The Ising ferromagnet in a field on a three-dimensional net with coordination 6 and 7, from its Lee–Yang zeros

The infinite net has sites A, B and C in each cell (r₁,r₂,r₃). The bonds are A–A(0,0,1), A–B, A–B(0,−1,0), A–B(0,0,−1), A–C(−1,−1,0), A–C(−1,0,−1), B–B(0,0,1), B–C, B–C(0,−1,0), C–C(0,0,1) and their translates, where a bare letter means cell 0. Relative to all spins up, each bond of unlike spins has weight u = e^(−2βJ) = 2/3, and each down spin z = e^(−2βh) = 1/2. Bound p = lim (ln Z)/N per site.

Bounds, including that on the zeros' angle, are rounded outwards (lower ones down, upper ones up). Gaps come from the printed numbers.

By Lee and Yang all zeros lie at z = e^(iθ), so p is the mean of g(x) = ½ ln(1/4 + (1/2)x) over x = 2 − 2cos θ in [0, 4], and g's derivatives alternate in sign. The cluster expansion p = Σ bₖzᵏ gives cₖ = ⟨cos kθ⟩ = −k bₖ, and then ⟨x⟩ = 2 − 2c₁, ⟨x²⟩ = 6 − 8c₁ + 2c₂, and so on.

A cell has one site of coordination 6 and two sites of coordination 7, ten bonds, two triangles and nine four-rings. Expanding the density of down spins on Weitz's tree of self-avoiding walks gives, per cell of three sites:
3b₁ = u⁶ + 2u⁷, so c₁ = −448/6561
3b₂ = u¹⁰ + 4u¹¹ + (7/2)u¹² − 4u¹³ − 6u¹⁴, so c₂ ≈ −0.03297
3b₃ = u¹⁴ + 12u¹⁵ + 22u¹⁶ − 10u¹⁷ − (158/3)u¹⁸ − 30u¹⁹ + 30u²⁰ + (86/3)u²¹, so c₃ ≈ −0.01977
3b₄ = 7u¹⁸ + 34u¹⁹ + (195/2)u²⁰ + 40u²¹ − 313u²² − 420u²³ + (643/4)u²⁴ + 592u²⁵ + 214u²⁶ − 246u²⁷ − 167u²⁸, so c₄ ≈ −0.01401
3b₅ = 6u²¹ + 39u²² + 156u²³ + 350u²⁴ + 310u²⁵ − 1119u²⁶ − 3362u²⁷ − 1010u²⁸ + 5872u²⁹ + (29356/5)u³⁰ − 2656u³¹ − 6232u³² − 1412u³³ + 2101u³⁴ + (5432/5)u³⁵, so c₅ ≈ −0.01070
3b₆ = 14u²⁴ + 60u²⁵ + 227u²⁶ + 716u²⁷ + (2959/2)u²⁸ + 1092u²⁹ − (13436/3)u³⁰ − 17728u³¹ − 17637u³² + (89512/3)u³³ + 75060u³⁴ + 11856u³⁵ − (285265/3)u³⁶ − 70848u³⁷ + 39814u³⁸ + (190160/3)u³⁹ + 8193u⁴⁰ − 18372u⁴¹ − 7584u⁴², so c₆ ≈ −0.008546

For k = 0, 1, …, the moments mₖ = ⟨xᵏ⟩ begin 1, 14018/6561, then about 6.48032, 21.6924, 76.0896, 274.286. The means of (4 − x)xᵏ begin 12226/6561, then about 2.06594, 4.22890, 10.6799, 30.0721. These means, and the rules and series below, use the unrounded cₖ.

A Gauss, Radau or Lobatto rule replaces the spectrum by a few weighted nodes with the same moments up to order K, fixing none, one or both ends of x's range as nodes. The others are the roots of a polynomial that is orthogonal under the weight which vanishes at those ends. The rule integrates a Hermite interpolant of g, whose remainder has one sign, so rules with a node at 0 give lower bounds and the others upper bounds.
K = 1: Lobatto gives 0.4659 g(0) + 0.5341 g(4) ≈ −0.3229 + 0.2166, so p ≥ −0.107.
   Gauss gives g(2.137), so p ≤ 0.139.
K = 2: Radau gives 0.2956 g(0) + 0.7044 g(3.033) ≈ −0.205 + 0.200, so p ≥ −0.005.
   Radau gives 0.64449 g(1.1087) + 0.35551 g(4) ≈ −0.070 + 0.144, so p ≤ 0.074.
K = 3: Lobatto gives 0.2135 g(0) + 0.5168 g(2.047) + 0.2697 g(4) ≈ −0.148 + 0.062 + 0.109, so p ≥ 0.023.
   Gauss, from the roots of x² − 4.0966x + 2.2724, gives 0.4682 g(0.6615) + 0.5318 g(3.435) ≈ −0.127 + 0.180, so p ≤ 0.053.
K = 4: Radau, from the roots of x² − 5.054x + 5.175, gives 0.1658 g(0) + 0.4041 g(1.427) + 0.4301 g(3.627) ≈ −0.115 − 0.008 + 0.156, so p ≥ 0.033.
   Radau, from the roots of x² − 3.0908x + 1.1573, gives 0.3643 g(0.4359) + 0.4200 g(2.655) + 0.2157 g(4) ≈ −0.138 + 0.096 + 0.087, so p ≤ 0.045.

Gaps are relative to the last row's midpoint, p ≈ 0.0394.
K | p ≥ | p ≤ | gap/p
5 | 0.0369 | 0.0417 | 12%
6 | 0.0383 | 0.0404 | 5.3%
7 | 0.03895 | 0.03984 | 2.3%
These rules and 7 exact moments took 2 s. Up to K = 2 the lower rules don't beat the trivial p ≥ 0. The cluster expansion begins with about 0.034141 + 0.0041213 + 0.00082389 + 0.00021895 ≈ 0.03931. Over a range of z, until the bounds grow wide, K = 7 gives:
z | p ≥ | p ≤
1/10 | 0.007000 | 0.007001
1/4 | 0.018218 | 0.018222
1/2 | 0.03895 | 0.03984

The magnetization is M = ⟨(3/4)/(1/4 + (1/2)x)⟩. That function's derivatives have the opposite signs, so the K = 7 rules swap sides and give 0.900 ≤ M ≤ 0.915. The lowest node of the upper rule for p, x = 0.176, proves that zeros come within 0.423 radians of z = 1.